Raising a lower bound with T1 and T2 operators, a few at a time: two C–C π bonds and one C–C σ bond of para-xylylene

para-xylylene (C₈H₈, SMILES C=C1C=CC(=C)C=C1, with its heavy atoms numbered from the left). Bond lengths in Å: C5–C6 1.35; C5–C7 1.45; C7–C8 1.34. We keep 6 electrons in 6 delocalized RHF/6-31G orbitals, named by their main parts, and freeze the other 50. Filled in the mean field: 1 = σ(C5–C7), 2 = π(C7–C8) + π(C5–C6), 3 = π(C7–C8) − π(C5–C6). Empty: 4 = π*(C7–C8) + π*(C5–C6), 5 = π*(C7–C8) − π*(C5–C6), 6 = σ*(C5–C7).

Let a_p and b_p remove an up and a down electron from orbital p, and E_pq = a_p†a_q + b_p†b_q. Then H = Σ h_pq E_pq + ½ Σ (pq|rs) (E_pq E_rs − δ_qr E_ps) is defined by these rounded integrals, with h_pq = h_qp and (pq|rs) = (qp|rs) = (rs|pq). Any others are set to zero. That can drop small repulsion integrals, apart from their mean field, which we add to h. With that and the rounding, this H is only a model of the active space. Energies are in millihartree.
h11 = −2946, h22 = −2112, h33 = −1811, h44 = −1656, h55 = −1744, h66 = −1871, h16 = −4, h23 = −2, h24 = −292, h25 = −2, h34 = 13, h35 = −258, h45 = 6
(11|11) = 719, (11|22) = 412, (11|33) = 326, (11|44) = 361, (11|55) = 437, (11|66) = 663, (22|22) = 349, (22|33) = 315, (22|44) = 329, (22|55) = 364, (22|66) = 409, (33|33) = 314, (33|44) = 322, (33|55) = 328, (33|66) = 332, (44|44) = 344, (44|55) = 350, (44|66) = 363, (55|55) = 398, (55|66) = 450, (66|66) = 662
(12|12) = 34, (13|13) = 6, (14|14) = 25, (15|15) = 17, (16|16) = 155, (23|23) = 107, (24|24) = 70, (25|25) = 67, (26|26) = 16, (34|34) = 82, (35|35) = 65, (36|36) = 9, (45|45) = 125, (46|46) = 13, (56|56) = 29
(11|16) = 3, (11|24) = 116, (11|25) = 2, (11|34) = −4, (11|35) = 101, (11|45) = −4, (22|16) = −5, (22|23) = 8, (22|24) = 41, (22|25) = 2, (22|34) = −6, (22|35) = 41, (22|45) = 8, (33|16) = 5, (33|23) = −6, (33|24) = −3, (33|25) = −3, (33|34) = 2, (33|45) = −6, (44|23) = 4, (44|25) = −4, (44|34) = −5, (44|45) = 4, (55|16) = 4, (55|24) = 48, (55|25) = −3, (55|34) = −5, (55|35) = 50, (55|45) = −2, (66|16) = 5, (66|23) = −2, (66|24) = 110, (66|34) = −4, (66|35) = 104, (66|45) = −5
(12|14) = 28, (12|36) = −15, (12|56) = −28, (13|15) = 9, (13|26) = −9, (13|46) = −8, (14|36) = −13, (14|56) = −25, (15|26) = −16, (15|46) = −15, (16|23) = −67, (16|25) = −64, (16|34) = −13, (16|35) = 4, (16|45) = −83, (23|24) = −4, (23|25) = 16, (23|34) = −54, (23|35) = −3, (23|45) = 110, (24|25) = 4, (24|34) = 2, (24|35) = 65, (24|45) = −5, (25|34) = 50, (25|45) = 22, (26|46) = 14, (34|35) = −3, (34|45) = −54, (35|45) = −4, (36|56) = 16

E₀ is the lowest energy of this finite-basis H for 6 electrons with total spin 0. ⟨H⟩ is linear in the moments γ_pq = ⟨E_pq⟩ and Γ(pq|rs) = ⟨E_pq E_rs⟩ − δ_qr γ_ps, the spin-free one- and two-electron reduced density matrices (RDMs). As H is real, we can take the state to be real, with γ_pq = γ_qp and Γ(pq|rs) = Γ(rs|pq) = Γ(qp|sr). Minimizing ⟨H⟩ over all values of the moments that meet a chosen set of necessary conditions is a semidefinite program, and gives a lower bound (the variational 2-RDM method, or bootstrap).

Our operators are the excitations E_pq, the triplet excitations M_pq = √6 b_p†a_q, the singlet pairs S_pq = b_q a_p + b_p a_q, the triplet pairs T_pq = √6 a_q a_p, the hole pairs S† and T†, and c_p = √2 a_p and c†. The square roots only clear fractions. Averaging a state over all directions of its spin leaves γ and Γ unchanged, so we always do so, for trial states too. Then γ and Γ determine the averages of our operators' products, through ⟨a_p†a_q⟩ = γ_pq/2, ⟨a_p†b_r†b_s a_q⟩ = [2Γ(pq|rs) + Γ(ps|rq)]/6 and ⟨a_p†a_r†a_s a_q⟩ = [Γ(pq|rs) − Γ(ps|rq)]/6, and the same with a and b exchanged.

The N-representability conditions that we impose are:
- Sum rules, two for the number of electrons and one for the total spin: Σ γ_pp = 6, Σ_r Γ(pq|rr) = 5γ_pq and Σ_r Γ(pr|rq) = −γ_pq.
- The square O†O has ⟨O†O⟩ ≥ 0 for every real combination O of the operators in a chosen basis, so that their moment matrix ⟨A†B⟩ is positive semidefinite. It has a block for each type of operator, and the constant 1 counts as type E. Complete blocks give the P (S, T), Q (S†, T†) and G (E, M) conditions.

For a cubic operator O, the three-body terms cancel in the anticommutator {O†, O} = O†O + OO†, which we take as its square. So ⟨{O†, O}⟩ ≥ 0 is one more condition on the same moments (Erdahl). Cubic operators in the basis get blocks of their own, with entries ⟨{A†, B}⟩. The blocks Ec and Ma hold the products E_pq c_r (spin 1/2) and M_pq a_r (spin 3/2), and if complete they give the T2 condition. Sc and Ta hold S_pq c_r (spin 1/2) and T_pq a_r (spin 3/2), and give T1. Not all are independent, as S_pq c_r + S_qr c_p + S_rp c_q = 0.

This H is small enough to diagonalize, so we do that first. To make a trial state, we take the main kets of the exact lowest state, and optimize and round their amplitudes. This trial state, which we don't normalize, gives an upper bound. In its kets, pq creates the singlet pair a_p†b_q† + a_q†b_p†, and pp creates a_p†b_p†.
ψ = 500|11 22 33⟩ − 81|11 22 44⟩ + 47|11 23 45⟩ − 40|11 33 44⟩ − 35|11 33 55⟩ − 35|22 33 66⟩ − 32|11 22 55⟩ + 15|11 44 55⟩ + 11|11 25 34⟩ + 10|16 25 33⟩ − 8|12 33 56⟩ − 8|13 22 46⟩ − 6|22 33 44⟩ + 6|22 44 66⟩ − 4|11 33 66⟩ − 4|22 33 55⟩ + 4|33 55 66⟩ + 3|11 24 55⟩ − 3|11 33 45⟩ − 3|11 35 44⟩ − 3|16 22 34⟩ − 3|23 45 66⟩ + 3|33 44 66⟩ + 2|11 22 45⟩ + 2|11 23 44⟩ + 2|12 44 56⟩ − 2|16 22 45⟩ + 2|22 55 66⟩ + |13 46 55⟩ − |16 22 35⟩ − |16 23 44⟩ + |16 23 55⟩ − |16 25 44⟩ − |44 55 66⟩
Its energy is U ≈ −8504.960, and its correlation energy, counted from its first ket, is 67. The orbitals hold 1.99, 1.95, 1.91, 0.09, 0.05 and 0.01 electrons. By the gap we mean U minus the lower bound, and by a gain or loss a rise or fall of the lower bound. We also use E₀ to judge our progress and decide when to stop.

We start with every linear and quadratic operator in the basis. The bound is then −8511.60.

At each step we look for single operators or small groups that would rule out the current minimizer, and shortlist them, mainly by cheap estimates that use ψ. We try each candidate by solving again, and keep the one that raises the bound most per operator. Those that we show or work through are picked afterwards: the winner, and a sample that favours large gains and violations. Choices are made before rounding, and ties or very near ties are broken arbitrarily. Gains, losses and computed bounds follow from the rounded gaps, so a very small gain or loss shows as zero. Moments, matrix entries, weights and other diagnostics are each rounded from unrounded values, so they can disagree in the last digits, or show as zero when small. Numbers are computed in floating point unless they are called proved. Proved bounds are rounded outwards, and the windows between them come from the printed numbers, as do percentages. By the minimizer we mean the optimal moments, taken near their analytic centre if they aren't unique.

The dual solution is a certificate: it writes ⟨H⟩ as the bound plus nonnegative terms, such as weighted squares. A term's slack is its value in ψ, so the slacks add up to the gap and show where the bound, or ψ, falls short. In a tight certificate, an operator's square can therefore have a large weight only if the operator nearly annihilates ψ. A certificate's split into squares isn't unique, so squares that we quote in different places can come from different splits.

Step 1. The gap is 6.64. We try 28 candidates, and show 5.
Terms with most slack, taking at most one from each block: the square of E16 − 0.6 E45 − 0.53 E23 − 0.38 E32 + … with weight 231 has 0.8; the square of M16 − 0.85 M34 − 0.8 M25 + 0.4 M45 + … with weight 30 has 0.5.
Gains from some candidates: E26c1 → 0.07; M24a5, M42a5, M52a4 and M53a5 → 0.88; S22c3, S44c3, S45c2 and S55c3 → 0.75; S34c2 → 0.17; S34c5 → 0.20.
A larger group can help where its members can't. So when progress is slow, we may also add many of a block's operators at once, and repeatedly drop those that the certificate needs least. Of the groups along the way that are small enough for one step (never over 14) and keep over 15% of the gain that the pruning starts with, we take the one that gains most per operator. Blocks that are hardly violated or lack fewer than four operators are left out. A dash means that the operators added gain too little to be worth pruning, or that pruning left no such group. In blocks Ec, Ma and Sc the pruning starts from only 64 of the missing operators.
block | lowest eigenvalue if complete | missing operators | gain from all | group left by pruning | its gain | per operator
Ec | −0.051 | 216 | 6.37 | E11c5, E15c1, E23c3, E24c4, E25c5, E33c2, E34c5, E35c4, E44c2, E45c3 | 0.57 | 0.057
Ma | −0.044 | 90 | 4.95 | M24a5, M42a5, M52a4, M52a6, M53a5, M61a6 | 1.41 | 0.24
Sc | −0.051 | 90 | 5.56 | S15c6, S22c4, S23c1, S23c5, S26c1, S34c5, S45c1, S45c3, S46c2, S55c2, S55c4, S56c3 | 1.83 | 0.15
Ta | −0.016 | 20 | 0.56 | T12a4, T13a5, T23a6 | 0.36 | 0.12
We keep M24a5, M42a5, M52a4, M52a6, M53a5 and M61a6.

In tables, O combines the new operators, and perhaps some already in the basis, so that its square has a negative average at the minimizer.

Steps 2 to 14, showing only what we keep:
step | gap | add | O | ⟨{O†, O}⟩ | in ψ | gain
2 | 5.23 | S66c1 | S66c1 | −0.0069 | 0.0020 | 0.37
3 | 4.86 | S22c1 | S66c1 + 0.02 S22c1 | −0.0038 | 0.0027 | 0.15
4 | 4.71 | M33a5, M44a5 | M44a5 − 0.4 M33a5 | −0.018 | 0.0028 | 0.29
5 | 4.42 | S33c1, S44c1, S55c1 | S66c1 − 0.2 S44c1 − 0.1 S55c1 − 0.05 S33c1 | −0.0063 | 0.0034 | 0.61
6 | 3.81 | M43a6 | M61a6 + 0.2 M43a6 | −0.0043 | 0.0037 | 0.29
7 | 3.52 | M34a6 | M61a6 + 0.2 M52a6 + 0.15 M43a6 − 0.03 M34a6 | −0.0013 | 0.0016 | 0.11
8 | 3.41 | S25c6 | S66c1 + 0.4 S25c6 − 0.3 S44c1 − 0.05 S33c1 − 0.03 S22c1 | −0.0037 | 0.0040 | 0.09
9 | 3.32 | M22a3 | M42a5 + 0.8 M22a3 − 0.8 M53a5 | −0.011 | 0.0080 | 0.13
10 | 3.19 | M32a4 | M42a5 + 0.5 M33a5 + 0.3 M32a4 + 0.3 M52a4 − 0.05 M24a5 | −0.0034 | 0.0059 | 0.09
11 | 3.10 | M63a6 | M63a6 + 0.8 M22a3 + 0.3 M53a5 | −0.0055 | 0.015 | 0.08
12 | 3.02 | S34c6 | S66c1 + 0.9 S34c6 + 0.6 S25c6 | −0.0074 | 0.0053 | 0.07
13 | 2.953 | M25a6 | M61a6 + 0.3 M52a6 + 0.2 M43a6 − 0.04 M34a6 − 0.02 M25a6 | −0.00064 | 0.0013 | 0.061
14 | 2.892 | M31a3 | M61a6 + 0.2 M52a6 + 0.1 M31a3 + 0.1 M43a6 − 0.01 M34a6 | −0.00038 | 0.0022 | 0.059

If a square averages to −v at the minimizer, forcing it up to zero should raise the bound by about kv²/2, where k is its stiffness. A new operator often gains more than that, since it allows other squares too. One extra solve gives the stiffness of every square: 1/k = gᵀ(∇²Φ)⁻¹g, where g is the gradient of that average with respect to the independent moments, and Φ = −μ Σ log det is the interior-point solver's barrier, summed over the blocks and scalar inequalities, at the central path's point with μ = gap/200.

Step 15. The gap is 2.833. We try 54 candidates, and show 11.
Slack in each block or other part of the certificate, leaving out any that rounds to zero: E 1.23, M 0.28, S 0.25, S† 0.27, T 0.02, T† 0.12, Ma 0.52, Sc 0.14.
Terms with most slack: the square of E16 − 0.75 E45 − 0.64 E23 − 0.5 E32 + … with weight 130 has 0.5; the square of M53a5 + 0.79 M42a5 + 0.68 M52a4 + 0.43 M63a6 + … with weight 27 has 0.22; the square of M16 − 0.53 M25 − 0.42 M34 + 0.19 M23 + … with weight 54 has 0.21.
(a) The minimizer has Γ(55|66) = 0.010 (0.004 in ψ) and Γ(15|51) = −0.0500 (−0.0491 in ψ; coefficient 17 in ⟨H⟩, counting every term with this moment). For A = E51c6,
⟨{A†, A}⟩ = 2γ55 + Γ(11|66) + 2Γ(15|51) − Γ(55|66) = −0.0019
So O = A has ⟨{O†, O}⟩ = −0.0019, against 0.0014 in ψ.
Adding E51c6 would give the enlarged matrix the lowest eigenvalue −0.0019, whose eigenvector's square has stiffness 1900, which suggests a gain of 0.003. It gains 0.003.
(b) The minimizer has γ24 = 0.014 (0.001 in ψ; coefficient −584 in ⟨H⟩) and Γ(11|44) = 0.191 (0.179 in ψ). For A = M41a6, B = M21a6, C = M11a3 and D = M12a6,
⟨{A†, A}⟩ = 3γ44 − 2Γ(11|44) + Γ(11|66) − Γ(14|41) − Γ(16|61) − 2Γ(44|66) − Γ(46|64) = −0.0001
⟨{A†, B}⟩ = 3γ24 − 2Γ(11|24) − Γ(12|41) − 2Γ(24|66) − Γ(26|64) = 0.0064, ⟨{B†, B}⟩ = 3γ22 − 2Γ(11|22) + Γ(11|66) − Γ(12|21) − Γ(16|61) − 2Γ(22|66) − Γ(26|62) = 0.007
⟨{A†, C}⟩ = −Γ(13|64) − 2Γ(14|63) = 0.002, ⟨{B†, C}⟩ = −2Γ(12|63) − Γ(13|62) = −0.006, ⟨{C†, C}⟩ = 3γ11 − 3Γ(11|11) − Γ(11|33) − 2Γ(13|31) = 0.014
⟨{A†, D}⟩ = −3Γ(12|14) = 0.005, ⟨{B†, D}⟩ = −3Γ(12|12) = −0.022, ⟨{C†, D}⟩ = Γ(12|36) − Γ(16|32) = 0.00, ⟨{D†, D}⟩ = 3γ11 − 2Γ(11|22) − 2Γ(11|66) − Γ(12|21) − Γ(16|61) + Γ(22|66) − Γ(26|62) = 0.17
So O = A − 0.8B − 0.3C − 0.1D has ⟨{O†, O}⟩ = −0.012, against 0.0055 in ψ.
Adding M11a3, M12a6, M21a6 and M41a6 would give eigenvalue −0.0082 and stiffness 2800, so we expect 0.094. They gain 0.237.
Gains from other candidates: M11a3 → 0.018; M21a6 and M41a6 → 0.039; M23a4 → 0.051; M23a5, M32a3, M32a5 and M52a3 → 0.149; M45a6 → 0.044; S13c5 → 0.032; S24c1 → 0.045; T13a6 → 0.022; T24a5 → 0.022.
We keep M11a3, M12a6, M21a6 and M41a6. The new certificate has M12a6 in the square of M42a5 + 0.49 M33a5 + 0.48 M21a6 + 0.29 M32a4 + 0.16 M12a6 + …, with weight 33, and its cross terms with M12a6 supply −5.9 of the coefficient −16 of Γ(13|46) in ⟨H⟩.

Step 16. The gap is 2.596. We try 30 candidates, and show 9.
The minimizer has γ44 = 0.097 (0.091 in ψ) and γ55 = 0.0517 (0.0496 in ψ). For A = S34c5 and B = S35c4,
⟨{A†, A}⟩ = 4 − 2γ33 − 2γ44 − 2γ55 + 2Γ(33|44) + Γ(33|55) + 2Γ(34|43) + Γ(44|55) = 0.0026
⟨{A†, B}⟩ = −2 + γ33 + γ44 + γ55 − Γ(33|44) − Γ(33|55) − Γ(34|43) − Γ(35|53) + Γ(45|54) = 0.022, ⟨{B†, B}⟩ = 4 − 2γ33 − 2γ44 − 2γ55 + Γ(33|44) + 2Γ(33|55) + 2Γ(35|53) + Γ(44|55) = 0.048
So O = A − 0.4B has ⟨{O†, O}⟩ = −0.0073, against 0.00064 in ψ.
Adding S34c5 and S35c4 would give eigenvalue −0.0060 and stiffness 2200, so we expect 0.040. They gain 0.042, though neither helps alone.
Other candidates:
add | lowest eigenvector of the enlarged matrix | eigenvalue −v | eigenvector's square in ψ | k | kv²/2 | gain
E51c6 | E51c6 | −0.0016 | 0.0014 | 4200 | 0.005 | 0.006
M11a5 | 0.5 M44a5 − 0.5 M41a6 + 0.4 M42a5 − 0.3 M11a5 + … | −0.0010 | 0.0035 | 20000 | 0.010 | 0.025
M43a5 | 0.8 M42a5 + 0.4 M22a3 − 0.3 M53a5 − 0.05 M43a5 + … | −0.00047 | 0.0020 | 71000 | 0.008 | 0.025
M45a6 | M61a6 + 0.2 M52a6 + 0.1 M43a6 + 0.05 M45a6 + … | −0.00058 | 0.0014 | 94000 | 0.016 | 0.040
M61a4 | 0.4 M42a5 + 0.4 M41a6 − 0.4 M63a6 + 0.1 M61a4 + … | −0.0029 | 0.0031 | 18000 | 0.076 | 0.122
S11c6, S22c6 | S11c6 − 0.2 S22c6 − 0.06 S55c1 − 0.05 S25c6 + … | −0.0084 | 0.0012 | 3200 | 0.11 | 0.123
S13c5 | 0.6 S34c6 + 0.6 S25c6 − 0.5 S66c1 − 0.1 S13c5 + … | −0.00064 | 0.0029 | 48000 | 0.010 | 0.018
T24a5 | T24a5 | −0.0042 | 0.0019 | 2600 | 0.023 | 0.027
We keep M61a4.

Step 17. The gap is 2.474. We try 30 candidates, and show 8.
(a) The minimizer has Γ(11|44) = 0.189 (0.179 in ψ) and γ24 = 0.012 (0.001 in ψ; coefficient −584 in ⟨H⟩). For A = M41a6, B = M21a6 and C = M14a6,
⟨{A†, A}⟩ = 3γ44 − 2Γ(11|44) + Γ(11|66) − Γ(14|41) − Γ(16|61) − 2Γ(44|66) − Γ(46|64) = 0.0022
⟨{A†, B}⟩ = 3γ24 − 2Γ(11|24) − Γ(12|41) − 2Γ(24|66) − Γ(26|64) = 0.0018, ⟨{B†, B}⟩ = 3γ22 − 2Γ(11|22) + Γ(11|66) − Γ(12|21) − Γ(16|61) − 2Γ(22|66) − Γ(26|62) = 0.008
⟨{A†, C}⟩ = −3Γ(14|14) = 0.139, ⟨{B†, C}⟩ = −3Γ(12|14) = 0.00, ⟨{C†, C}⟩ = 3γ11 − 2Γ(11|44) − 2Γ(11|66) − Γ(14|41) − Γ(16|61) + Γ(44|66) − Γ(46|64) = 5.66
So O = A − 0.2B − 0.02C has ⟨{O†, O}⟩ = −0.0015, against 0.0024 in ψ.
Adding M14a6 would give eigenvalue −0.0031 and stiffness 14000, so we expect 0.067. It gains 0.105.
(b) For A = S11c6 and B = S22c6,
⟨{A†, A}⟩ = 8 − 8γ11 − 4γ66 + 4Γ(11|11) + 4Γ(11|66) = −0.003
⟨{A†, B}⟩ = 4Γ(12|12) = 0.027, ⟨{B†, B}⟩ = 8 − 8γ22 − 4γ66 + 4Γ(22|22) + 4Γ(22|66) = 0.13
So O = A − 0.2B has ⟨{O†, O}⟩ = −0.0086, against 0.0011 in ψ.
Adding S11c6 and S22c6 would give eigenvalue −0.0085 and stiffness 3600, so we expect 0.13. They gain 0.123, and separately they gain 0.049 and 0.000.
Gains from other candidates: E51c6 → 0.003; M43a5 → 0.031; S11c6 → 0.049; S35c1 → 0.026; S45c1 → 0.013; T24a5 → 0.010.
We keep M14a6.

Step 18. The gap is 2.369. We try 50 candidates, and show 8.
For A = S11c6,
⟨{A†, A}⟩ = 8 − 8γ11 − 4γ66 + 4Γ(11|11) + 4Γ(11|66) = −0.0029
So O = A has ⟨{O†, O}⟩ = −0.0029, against 0.0020 in ψ.
Adding S11c6 would give eigenvalue −0.0031 and stiffness 7800, so we expect 0.037. It gains 0.051.
Other candidates:
add | eigenvector | −v | in ψ | k | kv²/2 | gain
M32a3, M42a4, M52a5 | 0.6 M42a4 − 0.5 M32a3 − 0.4 M22a3 + 0.3 M52a5 + … | −0.0030 | 0.0037 | 1700 | 0.008 | 0.048
M43a5 | 0.5 M42a5 − 0.4 M63a6 + 0.4 M33a5 − 0.06 M43a5 + … | −0.00057 | 0.0013 | 49000 | 0.008 | 0.036
M45a6 | M61a6 + 0.2 M52a6 + 0.2 M43a6 + 0.06 M45a6 + … | −0.00081 | 0.0014 | 88000 | 0.029 | 0.059
M45a6, M54a6 | 0.9 M61a6 + 0.4 M54a6 + 0.2 M52a6 + 0.2 M45a6 + … | −0.0033 | 0.0027 | 8300 | 0.045 | 0.111
M51a6 | 0.8 M51a6 + 0.5 M41a6 − 0.2 M21a6 − 0.2 M53a5 + … | −0.0026 | 0.0023 | 2200 | 0.007 | 0.011
S11c6, S22c6 | S11c6 − 0.2 S22c6 + 0.05 S66c1 − 0.04 S55c1 + … | −0.0074 | 0.00084 | 3900 | 0.11 | 0.114
T12a4, T13a5, T23a6 | 0.8 T13a5 − 0.4 T23a6 + 0.3 T12a4 | −0.0049 | 0.0029 | 4000 | 0.048 | 0.058
We keep M45a6. The new certificate has M45a6 in the square of M61a6 + 0.24 M52a6 + 0.15 M43a6 + 0.03 M45a6 + …, with weight 148, and its cross terms with M45a6 supply −17 of the coefficient −30 of Γ(15|46) in ⟨H⟩.

Step 19. The gap is 2.310. We try 48 candidates, and show 10.
The minimizer has Γ(11|33) = 3.784 (3.800 in ψ) and Γ(13|31) = −1.888 (−1.899 in ψ; coefficient 6 in ⟨H⟩). For A = T13a6 and B = T12a6,
⟨{A†, A}⟩ = 6 − 3γ11 − 3γ33 − 3γ66 + Γ(11|33) + Γ(11|66) − Γ(13|31) − Γ(16|61) + Γ(33|66) − Γ(36|63) = −0.0012
⟨{A†, B}⟩ = −3γ23 + Γ(11|23) − Γ(12|31) + Γ(23|66) − Γ(26|63) = −0.0024, ⟨{B†, B}⟩ = 6 − 3γ11 − 3γ22 − 3γ66 + Γ(11|22) + Γ(11|66) − Γ(12|21) − Γ(16|61) + Γ(22|66) − Γ(26|62) = 0.002
So O = A + 0.5B has ⟨{O†, O}⟩ = −0.0031, against 0.0022 in ψ.
Adding T12a6 and T13a6 would give eigenvalue −0.0025 and stiffness 2000, so we expect 0.006. They gain 0.008, and separately they gain 0.000 and 0.002.
Other candidates:
add | eigenvector | −v | in ψ | k | kv²/2 | gain
M11a5 | 0.6 M44a5 + 0.5 M42a5 − 0.5 M41a6 − 0.2 M11a5 + … | −0.00068 | 0.0029 | 28000 | 0.006 | 0.013
M34a5 | 0.5 M42a5 − 0.4 M63a6 − 0.4 M53a5 − 0.011 M34a5 + … | −0.00060 | 0.0013 | 59000 | 0.011 | 0.047
M42a3 | 0.6 M33a5 + 0.5 M32a4 − 0.3 M22a3 − 0.05 M42a3 + … | −0.0020 | 0.0037 | 9800 | 0.020 | 0.054
M51a6 | 0.8 M51a6 + 0.4 M41a6 − 0.2 M53a5 − 0.2 M21a6 + … | −0.0025 | 0.0025 | 2200 | 0.007 | 0.008
M54a6 | 0.9 M61a6 + 0.3 M54a6 + 0.2 M52a6 + 0.2 M45a6 + … | −0.0022 | 0.0023 | 10000 | 0.024 | 0.052
S11c6 | S11c6 + 0.05 S34c6 + 0.04 S66c1 − 0.03 S55c1 + … | −0.0030 | 0.0021 | 9900 | 0.045 | 0.044
S13c5 | 0.6 S34c6 + 0.5 S25c6 − 0.5 S66c1 − 0.1 S13c5 + … | −0.00066 | 0.0028 | 44000 | 0.010 | 0.014
S24c6 | 0.7 S25c6 + 0.7 S34c6 + 0.2 S66c1 + 0.1 S24c6 + … | −0.00095 | 0.0027 | 26000 | 0.012 | 0.015
T14a5, T24a6, T35a6 | 0.8 T24a6 − 0.4 T14a5 + 0.4 T35a6 | −0.0041 | 0.0028 | 4000 | 0.034 | 0.043
We keep M42a3.

Step 20. The gap is 2.256. We try 49 candidates, and show 13.
(a) For A = S11c6 and B = S22c6,
⟨{A†, A}⟩ = 8 − 8γ11 − 4γ66 + 4Γ(11|11) + 4Γ(11|66) = −0.003
⟨{A†, B}⟩ = 4Γ(12|12) = 0.024, ⟨{B†, B}⟩ = 8 − 8γ22 − 4γ66 + 4Γ(22|22) + 4Γ(22|66) = 0.13
So O = A − 0.2B has ⟨{O†, O}⟩ = −0.0074, against 0.0011 in ψ.
Adding S11c6 and S22c6 would give eigenvalue −0.0074 and stiffness 3800, so we expect 0.10. They gain 0.112, and separately they gain 0.048 and 0.001.
(b) The minimizer has Γ(12|56) = 0.023 (0.019 in ψ; coefficient −56 in ⟨H⟩) and Γ(14|56) = 0.0015 (0.0002 in ψ; coefficient −50 in ⟨H⟩). For A = M61a6, B = M54a6, C = M52a6 and D = M45a6,
⟨{A†, A}⟩ = 3γ66 − Γ(11|66) − 2Γ(16|61) − 3Γ(66|66) = 0.00804
⟨{A†, B}⟩ = −2Γ(14|56) − Γ(16|54) = −0.0025, ⟨{B†, B}⟩ = 3γ55 − 2Γ(44|55) + Γ(44|66) − Γ(45|54) − Γ(46|64) − 2Γ(55|66) − Γ(56|65) = 0.0553
⟨{A†, C}⟩ = −2Γ(12|56) − Γ(16|52) = −0.0278, ⟨{B†, C}⟩ = −2Γ(24|55) + Γ(24|66) − Γ(25|54) − Γ(26|64) = −0.0036, ⟨{C†, C}⟩ = 3γ55 − 2Γ(22|55) + Γ(22|66) − Γ(25|52) − Γ(26|62) − 2Γ(55|66) − Γ(56|65) = 0.115
⟨{A†, D}⟩ = −2Γ(15|46) − Γ(16|45) = −0.0053, ⟨{B†, D}⟩ = −3Γ(45|45) = −0.0902, ⟨{C†, D}⟩ = −3Γ(25|45) = −0.0035, ⟨{D†, D}⟩ = 3γ44 − 2Γ(44|55) − 2Γ(44|66) − Γ(45|54) − Γ(46|64) + Γ(55|66) − Γ(56|65) = 0.201
So O = A + 0.4B + 0.3C + 0.2D has ⟨{O†, O}⟩ = −0.0012, against 0.0048 in ψ.
Adding M54a6 would give eigenvalue −0.0018 and stiffness 12000, so we expect 0.019. It gains 0.049.
(c) For A = S11c6,
⟨{A†, A}⟩ = 8 − 8γ11 − 4γ66 + 4Γ(11|11) + 4Γ(11|66) = −0.0028
So O = A has ⟨{O†, O}⟩ = −0.0028, against 0.0020 in ψ.
Adding S11c6 would give eigenvalue −0.0031 and stiffness 6800, so we expect 0.033. It gains 0.048.
Gains from other candidates: M21a2 → 0.016; M34a5 → 0.051; M43a5 → 0.042; M52a5 → 0.035; S22c5, S34c5 and S55c2 → 0.050; S34c5 and S35c4 → 0.048; S34c5 and S45c3 → 0.048; S34c5 and S55c2 → 0.045; S35c4 and S45c3 → 0.048; T12a4, T13a5 and T23a6 → 0.024.
We keep S11c6 and S22c6. Since S22c6 takes an electron from the nearly empty σ*(C5–C7), and its adjoint puts an electron into the nearly full orbital 2, both nearly annihilate ψ, and its square averages to only 0.13 there. The new certificate has S22c6 in the square of S11c6 − 0.11 S22c6 + 0.07 S66c1 + 0.03 S34c6 + …, with weight 25.

Step 21. The gap is 2.144. We try 49 candidates, and show 10.
add | eigenvector | −v | in ψ | k | kv²/2 | gain
M22a5, M23a4, M65a6 | 0.6 M23a4 + 0.5 M22a5 + 0.4 M65a6 + 0.4 M22a3 + … | −0.0049 | 0.0027 | 3600 | 0.043 | 0.153
M23a4 | 0.8 M22a3 + 0.5 M23a4 + 0.3 M11a3 + 0.2 M63a6 + … | −0.0022 | 0.0053 | 2500 | 0.006 | 0.050
M31a6 | 0.7 M31a6 + 0.5 M41a6 − 0.4 M21a6 − 0.2 M33a5 + … | −0.0035 | 0.0027 | 1700 | 0.010 | 0.009
M32a3 | 0.6 M22a3 + 0.5 M42a5 + 0.4 M32a3 + 0.4 M11a3 + … | −0.0020 | 0.0055 | 2500 | 0.005 | 0.015
M34a5 | 0.5 M53a5 + 0.5 M63a6 − 0.5 M42a5 + 0.011 M34a5 + … | −0.00062 | 0.0013 | 98000 | 0.019 | 0.056
M54a6 | 0.9 M61a6 + 0.4 M54a6 + 0.3 M52a6 + 0.2 M45a6 + … | −0.0021 | 0.0026 | 10000 | 0.022 | 0.057
S26c1 | S26c1 | −0.0033 | 0.00092 | 3800 | 0.021 | 0.021
S26c4, S46c2 | 0.7 S25c6 + 0.6 S34c6 + 0.3 S66c1 + 0.2 S11c6 + … | −0.0013 | 0.0025 | 21000 | 0.018 | 0.018
S33c6 | 0.9 S11c6 − 0.2 S25c6 − 0.2 S34c6 − 0.1 S33c6 + … | −0.0018 | 0.0014 | 14000 | 0.023 | 0.037
T14a5, T24a6, T35a6 | 0.8 T24a6 − 0.4 T14a5 + 0.4 T35a6 | −0.0023 | 0.0027 | 4300 | 0.011 | 0.013
We keep M54a6. Since M54a6 takes an electron from the nearly empty σ*(C5–C7), and its adjoint takes an electron from the nearly empty orbital 5, both nearly annihilate ψ, and its square averages to only 0.057 there. The new certificate has M54a6 in the square of M61a6 + 0.27 M52a6 + 0.16 M43a6 + 0.07 M54a6 + …, with weight 135, and its cross terms with M54a6 supply −37 of the coefficient −50 of Γ(14|56) in ⟨H⟩.

Step 22. The gap is 2.087. We try 49 candidates, and show 9.
Slack by part: E 0.94, M 0.12, S 0.17, S† 0.14, Ma 0.65, Sc 0.07.
add | eigenvector | −v | in ψ | k | kv²/2 | gain
M22a5, M23a4, M65a6 | 0.6 M23a4 + 0.5 M22a5 + 0.4 M65a6 − 0.3 M32a4 + … | −0.0044 | 0.0019 | 7300 | 0.071 | 0.146
M31a6 | 0.7 M31a6 + 0.5 M41a6 − 0.3 M21a6 + 0.2 M22a3 + … | −0.0032 | 0.0035 | 1700 | 0.009 | 0.007
M32a3 | 0.6 M22a3 + 0.5 M42a5 + 0.4 M32a3 + 0.4 M11a3 + … | −0.0022 | 0.0058 | 2000 | 0.005 | 0.013
M34a5 | 0.6 M53a5 + 0.5 M63a6 − 0.5 M42a5 + 0.011 M34a5 + … | −0.00062 | 0.0014 | 84000 | 0.016 | 0.056
M52a5 | 0.6 M42a5 + 0.4 M11a3 + 0.4 M22a3 − 0.07 M52a5 + … | −0.00045 | 0.00090 | 78000 | 0.008 | 0.040
M65a6 | 0.6 M41a6 + 0.5 M65a6 − 0.3 M32a4 − 0.3 M33a5 + … | −0.0017 | 0.0024 | 14000 | 0.020 | 0.031
S26c1 | S26c1 | −0.0041 | 0.00092 | 3800 | 0.032 | 0.032
T12a4, T13a5, T23a6 | 0.8 T13a5 − 0.4 T23a6 + 0.4 T12a4 | −0.0022 | 0.0026 | 4400 | 0.011 | 0.014
T14a5, T24a6, T35a6 | 0.8 T24a6 − 0.4 T14a5 + 0.4 T35a6 | −0.0022 | 0.0026 | 4400 | 0.011 | 0.014
We keep M34a5.

Step 23. The gap is 2.031. We try 50 candidates, and show 8.
Terms with most slack: the square of E16 − 0.65 E45 − 0.62 E25 − 0.56 E23 + … with weight 130 has 0.44; the square of M53a5 − 0.75 M22a3 + 0.69 M52a4 + 0.65 M41a6 + … with weight 28 has 0.20.
add | eigenvector | −v | in ψ | k | kv²/2 | gain
M21a2 | 0.7 M61a6 − 0.5 M21a2 − 0.4 M31a3 + 0.2 M43a6 + … | −0.0016 | 0.0020 | 7500 | 0.010 | 0.029
M23a4 | 0.7 M22a3 − 0.4 M53a5 + 0.4 M23a4 + 0.3 M11a3 + … | −0.0011 | 0.0020 | 7800 | 0.005 | 0.039
M23a4, M32a3 | 0.6 M32a3 − 0.4 M23a4 + 0.4 M42a5 − 0.3 M32a4 + … | −0.0027 | 0.0044 | 890 | 0.003 | 0.046
S14c2 | 0.8 S66c1 − 0.4 S34c6 − 0.3 S25c6 − 0.04 S14c2 + … | −0.00026 | 0.0015 | 99000 | 0.003 | 0.010
S26c1 | S26c1 | −0.0043 | 0.00092 | 3700 | 0.034 | 0.034
S26c5, S36c4 | 0.5 S66c1 − 0.5 S36c4 − 0.5 S26c5 + 0.3 S25c6 + … | −0.0022 | 0.0021 | 12000 | 0.029 | 0.072
S34c5, S35c4 | 0.9 S34c5 − 0.4 S35c4 | −0.0061 | 0.00052 | 1900 | 0.035 | 0.029
T12a4, T13a5, T23a6 | 0.8 T13a5 − 0.4 T23a6 + 0.4 T12a4 | −0.0024 | 0.0026 | 4500 | 0.013 | 0.017
We keep M23a4.

Step 24. The gap is 1.992. We try 48 candidates, and show 6.
add | eigenvector | −v | in ψ | k | kv²/2 | gain
M32a3 | 0.6 M32a3 + 0.4 M22a3 + 0.4 M42a5 − 0.4 M32a4 + … | −0.0028 | 0.0053 | 870 | 0.003 | 0.007
M65a6 | 0.6 M41a6 + 0.5 M65a6 − 0.4 M33a5 − 0.3 M32a4 + … | −0.0021 | 0.0021 | 18000 | 0.040 | 0.054
S22c5, S34c5, S55c2 | S34c5 − 0.3 S55c2 − 0.06 S22c5 | −0.0025 | 0.0010 | 8100 | 0.025 | 0.025
S26c1 | S26c1 | −0.0033 | 0.00092 | 4900 | 0.027 | 0.028
S33c6 | 0.9 S11c6 − 0.3 S25c6 − 0.2 S34c6 − 0.09 S33c6 + … | −0.0015 | 0.0012 | 16000 | 0.018 | 0.030
T12a4, T13a5, T23a6 | 0.8 T13a5 − 0.4 T23a6 + 0.4 T12a4 | −0.0027 | 0.0027 | 4800 | 0.017 | 0.021
We keep M65a6.

Steps 25 to 29, showing only what we keep:
step | gap | add | O | ⟨{O†, O}⟩ | in ψ | gain
25 | 1.938 | M11a5 | (no short one found with round coefficients and a sizeable violation) | – | – | 0.052
26 | 1.886 | M61a2 | M32a4 + M33a5 − 0.8 M65a6 + 0.13 M12a6 − 0.09 M42a3 − 0.027 M61a2 | −0.00069 | 0.0075 | 0.042
27 | 1.844 | S33c6 | S11c6 − 0.1 S33c6 | −0.0010 | 0.0012 | 0.031
28 | 1.813 | S35c1 | S34c6 + 0.9 S25c6 − 0.9 S66c1 + 0.5 S55c1 + 0.2 S35c1 + 0.03 S33c1 | −0.0026 | 0.0081 | 0.032
29 | 1.781 | S24c6 | S34c6 + 0.9 S25c6 + 0.36 S55c1 + 0.16 S24c6 + 0.1 S35c1 + 0.02 S33c1 | −0.0014 | 0.0050 | 0.025

At steps 3, 7, 13, 21, 23 and 29 we also tried adding many operators at once and pruning them, but got no better small group. With 41 operators added, the bound is −8506.716 and the gap is 1.756. We stop here to keep the program small.

To judge what completing one block would gain, we can add up kv²/2 over the negative eigenvectors that it would have at the last minimizer:
block | lowest eigenvalue | Σ kv²/2 | gain
Ec | −0.010 | 1.4 | 1.489
Ma | −0.0063 | 0.17 | 0.373
Sc | −0.010 | 0.33 | 0.702
Ta | −0.0056 | 0.12 | 0.093
Completing every cubic block would leave a gap of 0.267.

To see which of the first 18 choices still matter, we take each out of the final basis in turn:
operators | gain when added | loss if removed now
M24a5, M42a5, M52a4, M52a6, M53a5, M61a6 | 1.41 | 1.51
S66c1 | 0.37 | 0.594
S22c1 | 0.15 | 0.130
M33a5, M44a5 | 0.29 | 0.394
S33c1, S44c1, S55c1 | 0.61 | 0.305
M43a6 | 0.29 | 0.196
M34a6 | 0.11 | 0.162
S25c6 | 0.09 | 0.128
M22a3 | 0.13 | 0.432
M32a4 | 0.09 | 0.265
M63a6 | 0.08 | 0.331
S34c6 | 0.07 | 0.061
M25a6 | 0.061 | 0.072
M31a3 | 0.059 | 0.009
M11a3, M12a6, M21a6, M41a6 | 0.237 | 0.562
M61a4 | 0.122 | 0.129
M14a6 | 0.105 | 0.052
M45a6 | 0.059 | 0.065

A cheaper search takes the candidate with the highest score per operator at each step, without trying the others. Let −v be the lowest eigenvalue that the candidate's block would have at the minimizer, and s the average in ψ of that eigenvector's square. To offset the factors √6, we divide the violations in blocks Ma and Ta by 1.5 before comparing them. From the same start, each score picks up to 13 operators, and stops sooner if it finds no candidate that fits. These are its picks, and the gap after each:
By the violation v: S34c5 → 6.44; S15c6 → 6.34; S26c1 → 6.29; S44c2 → 6.07; S55c2 → 5.91; S14c6 → 5.86; S46c1 → 5.68; S33c2 → 5.45; S66c3 → 5.11; S22c3, S44c3 and S55c3 → 4.80; S25c4 → 4.60.
By the relative violation v/(v + s): S26c1 → 6.60; S15c6 → 6.51; M51a6 → 6.43; M11a2 → 6.17; E26c1 → 6.07; M31a6 → 6.02; T15a6 → 5.99; T34a5 → 5.93; M21a6 → 5.92; S34c5 → 5.71; S35c4 → 5.59; S44c2 → 5.41; S55c2 → 5.28.
By their product v²/(v + s): S34c5 → 6.44; S15c6 → 6.34; S26c1 → 6.29; S22c3, S44c3, S45c2 and S55c3 → 5.59; S22c5 and S24c3 → 4.91; S14c6, S46c1 and S66c3 → 4.26; S35c4 → 4.18.
By the estimate kv²/2, capped at gap × v/(v + s): M24a5, M42a5, M52a4 and M53a5 → 5.76; M52a6 and M61a6 → 5.23; S66c1 → 4.86; M23a4 and M44a5 → 4.58; M22a3 → 4.45; S25c6, S33c1 and S44c1 → 4.00.
The search above, which also added many operators at once and pruned them, left 3.81 after 13 operators.

The sum-of-squares certificate for the conditions that we chose, rounded to rational numbers and verified in exact arithmetic, proves E₀ ≥ −8506.716. These are some of its main squares:
weight | operator | slack
117 | M61a6 + 0.29 M52a6 + 0.17 M43a6 + 0.07 M54a6 + … | 0.13
93 | M53a5 − 0.77 M22a3 + 0.49 M63a6 − 0.42 M11a3 + … | 0.19
89 | S66c1 − 0.15 S44c1 + 0.13 S25c6 − 0.12 S55c1 + … | 0.06
41 | M42a5 + 0.78 M11a3 − 0.67 M63a6 + 0.42 M32a4 + … | 0.14
30 | M33a5 − 0.64 M65a6 + 0.63 M32a4 − 0.4 M23a4 + … | 0.11
14 | S34c6 + 0.95 S25c6 + 0.32 S55c1 + 0.11 S35c1 + … | 0.07

With the trial state, we have proved −8506.716 ≤ E₀ ≤ −8504.959, a window of 1.757, or 2.6% of ψ's correlation energy. Our earlier diagonalization gave E₀ ≈ −8505.105, so the lower bound is off by 1.611 and the upper by 0.146.